Cutting a C₂₄H₁₆ anion with five hexagons into fragments: lower bounds in the extended Hubbard model

The neutral parent is C₂₄H₁₆, with the SMILES C=C1C=C(C2=CC=CC=C2)C=C2C1=CC1=CC=CC3=CC=CC2=C31. Its 24 carbons, numbered in that order, have one π orbital each, and the 28 bonds are 1–2–…–10, 11–12–…–24, 2–13, 4–11, 5–10, 12–23, 15–24 and 19–24. The Hamiltonian is H = −t Σ hᵢⱼ + U Σ nᵢ↑nᵢ↓ + V Σ (nᵢ − 1)(nⱼ − 1), where hᵢⱼ = Σσ (c†ᵢσ cⱼσ + h.c.) hops along a bond. Here t = 1, U = 12 and V = 1 on the bonds, so energies are in units of t.

We bound E₀, the lowest energy of this finite lattice model with 25 π electrons, using interacting pieces of at most six atoms.

Bounds are rounded outwards (lower ones down, upper ones up, after a tiny safety margin that can shift even round values). Gaps and percentages come from the printed numbers.

From above, the best determinant found gives 5.811 and a matrix-product state of bond dimension 300 gives E₀ ≤ 3.410, with a hopping energy of −14.4. For a lower bound, put xᵢ = nᵢ − 1 and qᵢ = xᵢ²/2. Since Σxᵢ = 1, the on-site terms equal 12Σqᵢ + 6, and any multiple μ(Σxᵢ − 1) can be subtracted. If H is cut into pieces, E₀ is at least the sum of their lowest eigenvalues, each taken over all electron numbers N and spins S (Anderson's bound).

Start with the bonds. Each term is shared equally among those of the 28 pieces that contain it. Here μ = 5.4, which leaves a constant of 11.4. Like pieces share a row.

piece | how many | N, S | energy ≥
−h₁₂ + 12q₁ + 4q₂ − 5.4x₁ − 1.8x₂ + x₁x₂ | 1 | 2, 0 | −0.6690
−h₂₃ + 4q₂ + 6q₃ − 1.8x₂ − 2.7x₃ + x₂x₃ | 12 | 2, 0 | −0.8535
−h₂,₁₃ + 4(q₂ + q₁₃) − 1.8(x₂ + x₁₃) + x₂x₁₃ | 7 | 2, 0 | −1.0001
−h₆₇ + 6(q₆ + q₇) − 2.7(x₆ + x₇) + x₆x₇ | 8 | 2, 0 | −0.7016

So E₀ ≥ 11.4 − 0.6690 − 12×0.8535 − 7×1.0001 − 8×0.7016 = −12.1245. The pieces' ground states disagree: ⟨q₂⟩ is 0.060 in {1, 2} but 0.100 in {2, 13} (the symmetry-averaged trial state has 0.048). Moving a little of a term to the piece where it contributes the higher energy raises the sum.

The next table tunes the shares, then adds a free-electron piece that spans the whole graph (its minimum is −Σ|one-electron levels|), and then lets overlapping pieces trade terms Sᵢ·Sⱼ, xᵢxⱼ and longer hops that cancel in the sum. Each entry has its own tuned μ. A piece that lies inside a larger one is dropped. A linking piece is a bond that those rings miss, with its neighbours if that makes at most six.

pieces | how many | atoms in each | equal | tuned | free piece | trades | gap/hopping energy | seconds
bonds | 28 | 2 | −12.13 | −12.00 | −10.15 | −10.15 | 94% | 4.9
stars (an atom and its neighbours) | 23 | 3–4 | −1.73 | 0.15 | 0.15 | 0.23 | 22% | 13
connected triples | 41 | 3 | −3.39 | −2.05 | −2.05 | −2.02 | 38% | 27
hexagons with linking pieces | 7 | 4–6 | 0.63 | 1.24 | 1.24 | 1.32 | 15% | 45
connected sets of four | 69 | 4 | −2.70 | 0.52 | 0.52 | 0.71 | 19% | 370
bonds with all their neighbours | 27 | 4–6 | −0.88 | 1.17 | 1.17 | 1.34 | 14% | 130

For the bonds with all their neighbours, the three steps remove 48%, 0% and 4% of the equal shares' gap.

Here is a whole certificate on the hexagons with linking pieces, with the shares from the column “tuned” rounded. Here μ = 4.2, which leaves a constant of 10.2. A piece's slack is its mean in the trial state less its bound.

piece | copies | N, S | energy ≥ | slack
−h₁₂ − 0.7h₂₃ − 0.8h₂,₁₃ + 12q₁ + 9.2q₂ + 3.7q₃ + 2.9q₁₃ − 4.2x₁ − 3.1x₂ − 1.4x₃ − 1.1x₁₃ + x₁x₂ + 0.2x₂x₃ − 0.1x₂x₁₃ | 1 | 5, 1/2 | −0.817 | 0.231
−0.3(h₂₃ + h₃₄) − 0.2h₂,₁₃ − 0.6h₄,₁₁ − h₁₁,₁₂ − 0.4h₁₂,₁₃ + 2.8(q₂ + q₁₃) + 4.8q₃ + 3.6q₄ + 10.5q₁₁ + 5.4q₁₂ − 1.1x₂ − 1.6x₃ − 1.4x₄ − 3.6x₁₁ − 2x₁₂ − 0.9x₁₃ + 0.8x₂x₃ + 1.1x₂x₁₃ + x₃x₄ + x₁₁x₁₂ + 0.6x₄x₁₁ + 0.2x₁₂x₁₃ | 1 | 7, 1/2 | −0.972 | 0.315
−0.7h₃₄ − h₄₅ − 0.4(h₄,₁₁ + h₅₆ + h₅,₁₀) + 3.5q₃ + 8.4q₄ + 7.8q₅ + 2(q₆ + q₁₀) + 1.5q₁₁ − 1.2x₃ − 2.8x₄ − 2.4x₅ − 0.7(x₆ + x₁₀) − 0.6x₁₁ + x₄x₅ + 0.4x₄x₁₁ + 0.1(x₅x₆ + x₅x₁₀) | 1 | 6, 0 | −0.916 | 0.285
−0.6(h₅₆ + h₅,₁₀) − (h₆₇ + h₇₈ + h₈₉ + h₉,₁₀) + 4.2q₅ + 10(q₆ + q₁₀) + 12(q₇ + q₈ + q₉) − 1.8x₅ − 3.5(x₆ + x₁₀) − 4.2(x₇ + x₈ + x₉) + 0.9(x₅x₆ + x₅x₁₀) + x₆x₇ + x₇x₈ + x₈x₉ + x₉x₁₀ | 1 | 7, 1/2 | −1.436 | 0.095
−0.6(h₁₂,₁₃ + h₂₃,₂₄) − (h₁₂,₂₃ + h₁₃,₁₄ + h₁₄,₁₅) − 0.4h₁₅,₂₄ + 6.6q₁₂ + 6.3q₁₃ + 12q₁₄ + 5.8q₁₅ + 6.7q₂₃ + 3.9q₂₄ − 2.2(x₁₂ + x₁₃ + x₂₃) − 4.2x₁₄ − 1.9x₁₅ − 1.3x₂₄ + 0.8x₁₂x₁₃ + x₁₂x₂₃ + x₁₃x₁₄ + x₁₄x₁₅ + 0.7x₁₅x₂₄ + 0.3x₂₃x₂₄ | 1 | 7, 1/2 | −1.729 | 0.657
−(h₁₅,₁₆ + h₁₆,₁₇ + h₁₇,₁₈ + h₁₈,₁₉) − 0.6h₁₅,₂₄ − 0.5h₁₉,₂₄ + 6.2q₁₅ + 12(q₁₆ + q₁₇ + q₁₈) + 6.1q₁₉ + 4.4q₂₄ − 2.3x₁₅ − 4.2(x₁₆ + x₁₇ + x₁₈) − 2.2x₁₉ − 1.6x₂₄ + x₁₅x₁₆ + x₁₆x₁₇ + x₁₇x₁₈ + x₁₈x₁₉ + 0.3x₁₅x₂₄ + 0.5x₁₉x₂₄ | 1 | 7, 1/2 | −1.633 | 0.370
−(h₁₉,₂₀ + h₂₀,₂₁ + h₂₁,₂₂ + h₂₂,₂₃) − 0.5h₁₉,₂₄ − 0.4h₂₃,₂₄ + 5.9q₁₉ + 12(q₂₀ + q₂₁ + q₂₂) + 5.3q₂₃ + 3.7q₂₄ − 2(x₁₉ + x₂₃) − 4.2(x₂₀ + x₂₁ + x₂₂) − 1.3x₂₄ + x₁₉x₂₀ + x₂₀x₂₁ + x₂₁x₂₂ + x₂₂x₂₃ + 0.5x₁₉x₂₄ + 0.7x₂₃x₂₄ | 1 | 7, 1/2 | −1.581 | 0.341

So E₀ ≥ 10.2 − 0.817 − 0.972 − 0.916 − 1.436 − 1.729 − 1.633 − 1.581 = 1.116. The slacks add up to 2.294, which is this certificate's gap, and 29% of that lies in the piece on {12, 13, 14, 15, 23, 24}. The best entry in the table of all the cuts gives 1.34 ≤ E₀ ≤ 3.410.